A Delsarte–Yudin test of the axes through an eigenspace embedding of the point graph of a generalized quadrangle of order (6, 8) as a ground state of 1/r² on ℝP¹²⁵

N = 343 undirected axes in ℝ¹²⁶ act as classical particles. Two at an angle θ have the distance r = sin θ. The energy E sums 1/r² over all 58653 pairs, and E₀ is its minimum. The candidate is the axes through the vertices of the point graph of a generalized quadrangle of order (6, 8), which is distance-regular with intersection array {54, 48; 1, 9}, projected on the eigenspace −9 of its adjacency matrix and normalized.

Bounds are rounded outwards (lower ones down, upper ones up). Unlike other decimals, differences from a bound (also as percentages) use its printed value.

A vertex has 54, 288 others at graph distances 1, 2. The eigenvalue equation for the inner products t_i at distance i reads 54t₁ = −9, 1 + 5t₁ + 48t₂ = −9t₁, so they are −1/6, 1/36. Their squares sum to 49/18 over all vertices, which confirms the dimension 343/(49/18) = 126. For axes these inner products are squared.

With t = cos²θ, a pair has f(t) = 1/(1 − t). The zonal polynomials of ℝP¹²⁵ are P₁ = (126t − 1)/125, P₂ = (16640t² − 768t + 3)/15875, P₃ = (153296t³ − 17160t² + 390t − 1)/136525, … Decimals are calculated from unrounded values, and then rounded.
t | partners n | f | P₁ | P₂ | P₃
1/1296 | 288 | 1296/1295 | −13/1800 | 3172/20831175 | −5.1948×10⁻⁶
1/36 | 54 | 36/35 | 1/50 | −89/257175 | −71/79621380
So E/N = ½ Σ n f = 222588/1295. The candidate's structure factors S_k = 1 + Σ n P_k are S₁ = 0, S₂ = 94913/92583, S₃ = 0.99846, so it's a 1-design. Any configuration's S_k are sums of squares, and for h = Σ c_k P_k,
2E/N = 343c₀ − h(1) + Σ n (f − h) + Σ_(k≥1) c_k S_k.
A bound needs h ≤ f and c₁, c₂, … ≥ 0.

Interpolating f at its own 1/1296, 1/1296, 1/36, 1/36 gives Newton coefficients 1296/1295, 1.001545, 1.0301606, 1.0595937, and h = 1.0081299 + 1.0405674 P₁ + 1.0663187 P₂ + 0.94367129 P₃. It proves E₀/N ≥ 170.864, and misses the candidate by (c₂S₂ + c₃S₃)/2 ≈ 1.02.

With S₁ = 0 the 342 partners have the mean t = 31/6156, so Jensen's inequality suggests a tangent nearby. At t = 1/199, f = 199/198 and f′ = 39601/39204, so the tangent is h = 1.0079914 + 1.0021096 P₁. The slack f − h = (39601/39204)(t − 1/199)²/(1 − t) is nonnegative on [0, 1). Hence E₀/N ≥ (343c₀ − h(1))/2 ≈ (343 × 1.0079914 − 199/99)/2, and
171.8654 ≤ E₀/N ≤ 171.8827.

These bounds differ by 0.0173, which is 3.4% of the 0.508 saved over random positions. Of the slack, 15.4% comes from t = 1/1296 and 84.6% from t = 1/36.